Density-matrix bounds for HCP⁻ as the C–P bond stretches, (7e, 6o)

The model geometry is Cs, with these bond lengths in Å: C–P 1.64; C–H 1.12. Angle: H–C–P 126°. From there C–P is set to r = 1.4, 1.64, 2, 2.4, 2.8, 3.3 and 4.1 Å, the pieces moving rigidly. At each point H is the Coulomb Hamiltonian of 7 electrons in the 6 natural orbitals of a ²A′ CASSCF/cc-pVDZ solution, with 8 inner orbitals (7 a′, 1 a″) kept full. This finite model is defined by its integrals in double precision, and its lower bounds say nothing about the continuum.

Orbitals at 1.64 Å (Cs labels; main atomic weights):
1 (a′): σ(C–P); P 3p 47%, C 2s 25%
2 (a′): in-plane π(C–P); P 3p 48%, C 2p 45%
3 (a″): π(C–P); P 3p 55%, C 2p 44%
4 (a′): in-plane π*(C–P); P 3p 50%, C 2p 36%
5 (a″): π*(C–P); C 2p 55%, P 3p 45%
6 (a′): σ*(C–P); P 3p 42%, C 2p 25%, C 2s 18%

E(r) is H's lowest doublet eigenvalue, in millihartree (mEh) from −379.071 hartree. The correlation energy will mean its depth below Φ, the high-spin determinant of these orbitals with most weight in that state. How do the lower bounds hold up along this path, and what do they prove about its shape?

Energy bounds are rounded outwards (lower ones down, upper ones up). The gaps and percentages that follow come from the printed numbers.

⟨H⟩ is linear in the one- and two-electron density matrices (the moments), so its minimum under conditions that every state obeys is a lower bound, here certified in interval arithmetic. The minimizing moments are called the optimum. With annihilators a, occupations n = a†a and their total N, ⟨B†B⟩ ≥ 0 for any linear combination B of monomials aa (D), a†a† (Q) or a†a (G). For aaa (T1) or a†aa (T2), the three-electron terms cancel in ⟨B†B + BB†⟩ ≥ 0. With S_z = S = 1/2, the sum rules are ⟨X(N↑ − 4)⟩ = ⟨X(N↓ − 3)⟩ = ⟨XS₊⟩ = 0 for X = 1 or a†a.

Full CI gives the trial state Ψ (²A′), which is numerically exact, so the gaps below are the lower bounds' own slack.
r | natural occupations | weight of Φ | correlation energy | E ≤
1.4 Å | 1.98 1.98 1.95 1.02 0.06 0.02 | 0.96 | 53.5 | 11.592
1.64 Å | 1.98 1.96 1.91 1.03 0.09 0.03 | 0.93 | 71.0 | −70.852
2 Å | 1.96 1.93 1.83 1.05 0.18 0.06 | 0.86 | 104 | −35.090
2.4 Å | 1.94 1.85 1.70 1.07 0.31 0.13 | 0.76 | 137 | 30.80
2.8 Å | 1.99 1.73 1.40 1.00 0.60 0.27 | 0.52 | 167 | 67.58
3.3 Å | 2.00 1.53 1.17 1.00 0.83 0.48 | 0.32 | 227 | 86.31
4.1 Å | 2.00 1.24 1.05 1.00 0.95 0.76 | 0.19 | 315 | 98.52
At 2.8 Å, 3.3 Å and 4.1 Å, Φ is a poor reference. It may lie well above the Hartree–Fock determinant, which would make the relative gaps there look smaller.

Lower bounds, with each gap as a share of the correlation energy:
r | DQ | DQG | DQG+T1 | DQG+T1+T2
1.4 Å | −158.6 (318%) | 8.74 (5.3%) | 10.236 (2.5%) | 11.496 (0.18%)
1.64 Å | −315 (344%) | −75.10 (6.0%) | −73.17 (3.3%) | −71.095 (0.34%)
2 Å | −448 (397%) | −43.42 (8.0%) | −39.94 (4.7%) | −35.995 (0.87%)
2.4 Å | −578 (444%) | 15.89 (11%) | 20.92 (7.2%) | 27.42 (2.5%)
2.8 Å | −587 (392%) | 51.47 (9.6%) | 55.38 (7.3%) | 62.13 (3.3%)
3.3 Å | −654 (326%) | 68.48 (7.9%) | 71.64 (6.5%) | 77.35 (3.9%)
4.1 Å | −765 (274%) | 75.2 (7.4%) | 77.4 (6.7%) | 81.58 (5.4%)
mean seconds | 0.08 | 0.1 | 0.3 | 1.7

Next is the DQG optimum, uncertified. An eigenvalue is the least value of a condition's mean square over B with coefficients of norm 1 (– if above −10⁻⁵). At 2.4 Å another doublet is so close that the optimum may resemble a mixture of states.
r | DQG gap | largest difference from Ψ's occupations | T1 eigenvalue | T2 eigenvalue | gap closed by T1
1.4 Å | 2.852 | 0.0065 | −0.0033 | −0.0045 | 52%
1.64 Å | 4.248 | 0.015 | −0.0060 | −0.0084 | 45%
2 Å | 8.33 | 0.035 | −0.017 | −0.022 | 42%
2.4 Å | 14.91 | 0.056 | −0.031 | −0.046 | 34%
2.8 Å | 16.11 | 0.065 | −0.034 | −0.054 | 24%
3.3 Å | 17.83 | 0.12 | −0.064 | −0.085 | 18%
4.1 Å | 23.32 | 0.083 | −0.086 | −0.12 | 9.4%

At 1.64 Å, Ψ has the leading weights |222100⟩ 0.928, |220120⟩ 0.024, |211210⟩ 0.022 (digits are occupations of that point's natural orbitals, in order). The DQG optimum violates T1, for example on orbitals 1 [σ(C–P)], 2 [in-plane π(C–P)], 4 [in-plane π*(C–P)] and 6 [σ*(C–P)]. Take B₁ = a₆↑a₄↑a₂↓ and B₂ = a₆↑a₂↓a₁↑ (braces are anticommutators).
rounded mean of | Ψ | DQG
{B₁†, B₁} = n₂↓n₄↑n₆↑ + (1−n₂↓)(1−n₄↑)(1−n₆↑) = 1 − n₂↓ − n₄↑ − n₆↑ + n₂↓n₄↑ + n₂↓n₆↑ + n₄↑n₆↑ | 0.0090 | 0.0057
{B₂†, B₂} = n₁↑n₂↓n₆↑ + (1−n₁↑)(1−n₂↓)(1−n₆↑) | 0.0025 | −0.0003
{B₁†, B₂} = −[n₂↓n₆↑ − (1−n₂↓)(1−n₆↑)]a†₄↑a₁↑ = (1 − n₂↓ − n₆↑)a†₄↑a₁↑ | 0.0022 | 0.0031
The last column's −0.0003 for B₂ is already impossible, and the cross term makes it worse. For B = B₁ − 2B₂, ⟨B†B + BB†⟩ = 0.0057 − 4×0.0003 − 4×0.0031 = −0.0079, against 0.0102 in Ψ. Alone, this 2×2 block gives E ≥ −75.07, closing 0.7% of the gap.

That optimum also violates T2, for example on orbitals 1 [σ(C–P)], 2 [in-plane π(C–P)], 4 [in-plane π*(C–P)] and 6 [σ*(C–P)]. Take B₁ = a†₁↑a₆↓a₂↓ and B₂ = a†₆↑a₆↓a₄↓.
rounded mean of | Ψ | DQG
{B₁†, B₁} = (1−n₁↑)n₂↓n₆↓ + n₁↑(1−n₂↓)(1−n₆↓) = n₁↑ − n₁↑n₂↓ − n₁↑n₆↓ + n₂↓n₆↓ | 0.0272 | 0.0327
{B₂†, B₂} = n₄↓(1−n₆↑)n₆↓ + (1−n₄↓)n₆↑(1−n₆↓) | 0.0069 | 0.0023
{B₁†, B₂} = [n₆↓ + (1−n₆↓)]a†₂↓a†₆↑a₄↓a₁↑ = a†₂↓a†₆↑a₄↓a₁↑ | 0.0100 | 0.0114
In the last column the cross term's size exceeds the Cauchy–Schwarz limit √(0.0327×0.0023) = 0.0087. For B = B₁ − 3B₂, ⟨B†B + BB†⟩ = 0.0327 + 9×0.0023 − 6×0.0114 = −0.0150, against 0.0293 in Ψ. Alone, this 2×2 block gains next to nothing.

At 4.1 Å, where the DQG gap is largest in mEh, Ψ has the leading weights |222100⟩ 0.190, |220120⟩ 0.163, |211111⟩ 0.152. The DQG optimum violates T1, for example on orbitals 3 [π(C–P)], 4 [P 3p] and 5 [π*(C–P)]. Take B₁ = a₅↓a₄↓a₄↑ and B₂ = a₄↓a₄↑a₃↓.
rounded mean of | Ψ | DQG
{B₁†, B₁} = n₄↑n₄↓n₅↓ + (1−n₄↑)(1−n₄↓)(1−n₅↓) = 1 − n₄↑ − n₄↓ − n₅↓ + n₄↑n₄↓ + n₄↑n₅↓ + n₄↓n₅↓ | 0.000 | 0.043
{B₂†, B₂} = n₃↓n₄↑n₄↓ + (1−n₃↓)(1−n₄↑)(1−n₄↓) | 0.000 | 0.021
{B₁†, B₂} = [n₄↑n₄↓ − (1−n₄↑)(1−n₄↓)]a†₅↓a₃↓ = −(1 − n₄↑ − n₄↓)a†₅↓a₃↓ | 0.000 | 0.081
In the last column the cross term's size exceeds the Cauchy–Schwarz limit √(0.043×0.021) = 0.030. For B = B₁ − B₂, ⟨B†B + BB†⟩ = 0.043 + 0.021 − 2×0.081 = −0.098, against 0.000 in Ψ. Alone, this 2×2 block gains next to nothing.

That optimum also violates T2, for example on orbitals 2 [σ(C–P)], 3 [π(C–P)], 5 [π*(C–P)] and 6 [σ*(C–P)]. Take B₁ = a†₅↓a₂↓a₂↑, B₂ = a†₅↓a₆↓a₆↑ and B₃ = a†₃↓a₆↓a₂↑.
rounded mean of | Ψ | DQG
{B₁†, B₁} = n₂↑n₂↓(1−n₅↓) + (1−n₂↑)(1−n₂↓)n₅↓ = n₅↓ + n₂↑n₂↓ − n₂↑n₅↓ − n₂↓n₅↓ | 0.376 | 0.394
{B₂†, B₂} = (1−n₅↓)n₆↑n₆↓ + n₅↓(1−n₆↑)(1−n₆↓) | 0.322 | 0.367
{B₃†, B₃} = n₂↑(1−n₃↓)n₆↓ + (1−n₂↑)n₃↓(1−n₆↓) | 0.049 | −0.003
{B₁†, B₂} = [(1−n₅↓) + n₅↓]a†₂↑a†₂↓a₆↓a₆↑ = a†₂↑a†₂↓a₆↓a₆↑ | −0.327 | −0.321
{B₁†, B₃} = [n₂↑ + (1−n₂↑)]a†₂↓a†₃↓a₆↓a₅↓ = a†₂↓a†₃↓a₆↓a₅↓ | 0.104 | −0.074
{B₂†, B₃} = [n₆↓ + (1−n₆↓)]a†₃↓a†₆↑a₅↓a₂↑ = a†₃↓a†₆↑a₅↓a₂↑ | −0.104 | −0.058
The last column's −0.003 for B₃ is already impossible, and the cross terms make it worse. For B = B₁ + B₂ + B₃, ⟨B†B + BB†⟩ = 0.394 + 0.367 − 0.003 − 2×0.321 − 2×0.074 − 2×0.058 = −0.148, against 0.093 in Ψ. Alone, this 3×3 block gains next to nothing.

One point's lower bound and another's upper bound enclose E(4.1 Å) − E(1.64 Å), which the trial energies put at 169.372.
conditions | at least | at most | width over that
DQG | 75.2 − (−70.852) = 146.052 | 98.52 − (−75.10) = 173.62 | 16%
DQG+T1 | 77.4 − (−70.852) = 148.252 | 98.52 − (−73.17) = 171.69 | 14%
DQG+T1+T2 | 81.58 − (−70.852) = 152.432 | 98.52 − (−71.095) = 169.615 | 10%
DQG proves that 1.64 Å is the lowest of these points in this orbital space, whereas DQ cannot rule out 1.4 Å, 2 Å, 2.4 Å, 2.8 Å, 3.3 Å or 4.1 Å.